Testing a local energy checked on a grid for a cosh-type well on the line

(a) A particle on the line has H = −d²/dx² + V with V = (1/4) cosh²x − 20 sech⁴x + sech⁶x (ħ²/2m = 1). E₀ is its lowest energy. The ground state has no node, so work among even states. Put y = sech²x ∈ (0, 1], so that y′ = −2y tanh x, tanh²x = 1 − y and V = 1/(4y) − 20y² + y³. Let C be the least value of Hξ/ξ at y = 1/2, 3/4 and 1, where ξ > 0 has −ξ′/ξ = (2 + 7y/2) tanh x. Prove or refute the claim E₀ ≥ C.
(b) As in (a), with V = cosh²x − 20 sech⁴x + sech⁶x (which becomes 1/y − 20y² + y³).
(c) As in (a), with V = 4 cosh²x − 20 sech⁴x + sech⁶x (which becomes 4/y − 20y² + y³) and −ξ′/ξ = (2 + 4y²) tanh x.

Bounds are rounded outwards (lower ones down, upper ones up), and in the proof C is rounded towards E₀. Gaps and percentages come from the rounded numbers as printed.

(a) The local energy is 1/(4y) − 20y² + y³ + (21y²/2 − 5y) − (4 + 10y − 7y²/4 − 49y³/4) = 1/(4y) − 4 − 15y − 31y²/4 + 53y³/4, with the values
  y = 1/2: 1/2 − 4 − 15/2 − 31/16 + 53/32 = −361/32
  y = 3/4: 1/3 − 4 − 45/4 − 279/64 + 1431/256 = −10511/768
  y = 1: 1/4 − 4 − 15 − 31/4 + 53/4 = −53/4
so C = −10511/768 < −13.686. But at y = 4/5 it is 5/16 − 4 − 12 − 124/25 + 848/125 = −27727/2000, which is lower, so Barta's inequality with ξ does not give C.

For real W(x), integrating ‖ψ′ + Wψ‖² by parts gives H = A†A + U, with A = d/dx + W and U = V + W′ − W². As A†A ≥ 0, E₀ ≥ inf U, and a number lies under U if the difference can be written with no negative term. With W = (a + by) tanh x, U = 1/(4y) − a² + (a² − 2ab + a − 2b)y + (2ab − b² + 3b − 20)y² + (b² + 1)y³, and inf U is largest near a = 3.95 and b = 1.35. For W = (39/10 + 7y/5) tanh x,
  W′ = 11y/10 + 21y²/5 and W² = 1521/100 − 429y/100 − 224y²/25 − 49y³/25
  U = 1/(4y) − 1521/100 + 539y/100 − 171y²/25 + 74y³/25
  y(U + 337/25) = 1/4 − 173y/100 + 539y²/100 − 171y³/25 + 74y⁴/25 = (74/25)(y² − 171y/148 + 1/4)² + (1 − y)(91/1480 + 307y/7400) + 13/3700 ≥ 0
so E₀ ≥ −337/25 = −13.48. That exceeds C, so the claim is true here.

Upper bound. The mean energy of any trial state is at least E₀. The state ψ = (sech x)^a has ⟨yⁿ⁺¹⟩/⟨yⁿ⟩ = 2(a + n)/(2a + 2n + 1), and kinetic energy a²/(2a + 1). So ⟨H⟩ = a²/(2a + 1) + (2a − 1)/(8(a − 1)) − 80a(a + 1)/((2a + 1)(2a + 3)) + 8a(a + 1)(a + 2)/((2a + 1)(2a + 3)(2a + 5)), which has a minimum near a = 5.00, and a = 5 gives E₀ ≤ 25/11 + 9/32 − 2400/143 + 112/143 = −4733/352 < −13.446.

So −13.480 ≤ E₀ ≤ −13.446, a gap of 0.64% of the zero-point energy (5.30). Numerically (uncertified) E₀ ≈ −13.4499. On the same scale the lower bound misses it by 0.57%, and the upper by 0.074%. C ≈ −13.6862 lies below the numerical E₀ by 4.5% of that scale.

(b) The local energy is 1/y − 20y² + y³ + (21y²/2 − 5y) − (4 + 10y − 7y²/4 − 49y³/4) = 1/y − 4 − 15y − 31y²/4 + 53y³/4, with the values
  y = 1/2: 2 − 4 − 15/2 − 31/16 + 53/32 = −313/32
  y = 3/4: 4/3 − 4 − 45/4 − 279/64 + 1431/256 = −9743/768
  y = 1: 1 − 4 − 15 − 31/4 + 53/4 = −25/2
so C = −9743/768 < −12.6861. But at y = 4/5 it is 5/4 − 4 − 12 − 124/25 + 848/125 = −6463/500, which is lower, so Barta's inequality with ξ does not give C.

With W = (a + by) tanh x, U = 1/y − a² + (a² − 2ab + a − 2b)y + (2ab − b² + 3b − 20)y² + (b² + 1)y³, and inf U is largest near a = 4.20 and b = 1.19. For W = (21/5 + 6y/5) tanh x,
  W′ = 9y/5 + 18y²/5 and W² = 441/25 − 189y/25 − 216y²/25 − 36y³/25
  U = 1/y − 441/25 + 234y/25 − 194y²/25 + 61y³/25
  y(U + 341/27) = 1 − 3382y/675 + 234y²/25 − 194y³/25 + 61y⁴/25 = (y − 2/3)²[(61/25)(y − 169/183)² + 748/4575] + (1/45)(y − 1/3)² ≥ 0
so E₀ ≥ −341/27 > −12.6297. That exceeds C, so the claim is true here.

Upper bound. The state ψ = (sech x)^a has ⟨yⁿ⁺¹⟩/⟨yⁿ⟩ = 2(a + n)/(2a + 2n + 1), and kinetic energy a²/(2a + 1). So ⟨H⟩ = a²/(2a + 1) + (2a − 1)/(2(a − 1)) − 80a(a + 1)/((2a + 1)(2a + 3)) + 8a(a + 1)(a + 2)/((2a + 1)(2a + 3)(2a + 5)), which has a minimum near a = 5.14, and a = 21/4 gives E₀ ≤ 441/184 + 19/17 − 3500/207 + 5075/6417 < −12.6029.

So −12.6297 ≤ E₀ ≤ −12.6029, a gap of 0.50% of the zero-point energy (5.39). Numerically (uncertified) E₀ ≈ −12.60633. On the same scale the lower bound misses it by 0.43%, and the upper by 0.064%. C ≈ −12.68620 lies below the numerical E₀ by 1.5% of that scale.

(c) The local energy is 4/y − 20y² + y³ + (2y − 16y² + 20y³) − (4 − 4y + 16y² − 16y³ + 16y⁴ − 16y⁵) = 4/y − 4 + 6y − 52y² + 37y³ − 16y⁴ + 16y⁵, with the values
  y = 1/2: 8 − 4 + 3 − 13 + 37/8 − 1 + 1/2 = −15/8
  y = 3/4: 16/3 − 4 + 9/2 − 117/4 + 999/64 − 81/16 + 243/64 = −871/96
  y = 1: 4 − 4 + 6 − 52 + 37 − 16 + 16 = −9
so C = −871/96 > −9.073. But at y = 4/5 it is 5 − 4 + 24/5 − 832/25 + 2368/125 − 4096/625 + 16384/3125 = −30771/3125, which is lower, so Barta's inequality with ξ does not give C.

The state ψ = (sech x)^a has ⟨yⁿ⁺¹⟩/⟨yⁿ⟩ = 2(a + n)/(2a + 2n + 1), and kinetic energy a²/(2a + 1). So ⟨H⟩ = a²/(2a + 1) + 2(2a − 1)/(a − 1) − 80a(a + 1)/((2a + 1)(2a + 3)) + 8a(a + 1)(a + 2)/((2a + 1)(2a + 3)(2a + 5)), which has a minimum near a = 5.62, and a = 6 gives E₀ ≤ 36/13 + 22/5 − 224/13 + 896/1105 = −10222/1105 < −9.250. That is less than C, so the claim is false.

A valid lower bound. With W = a tanh x, U = 4/y − a² + (a² + a)y − 20y² + y³, and inf U is largest near a = 5.54. For W = (11/2) tanh x,
  W′ = 11y/2 and W² = 121/4 − 121y/4
  U = 4/y − 121/4 + 143y/4 − 20y² + y³
  y(U + 19/2) = 4 − 83y/4 + 143y²/4 − 20y³ + y⁴ = (1 − y)[(y − 1/2)²(63/4 − y) + (9/4)(y − 1/6)²] ≥ 0
so E₀ ≥ −19/2 = −9.5.

So −9.500 ≤ E₀ ≤ −9.250, a gap of 4.4% of the zero-point energy (5.74). Numerically (uncertified) E₀ ≈ −9.2621. On the same scale the lower bound misses it by 4.1%, and the upper by 0.21%. C ≈ −9.0729 lies above the numerical E₀ by 3.3% of that scale.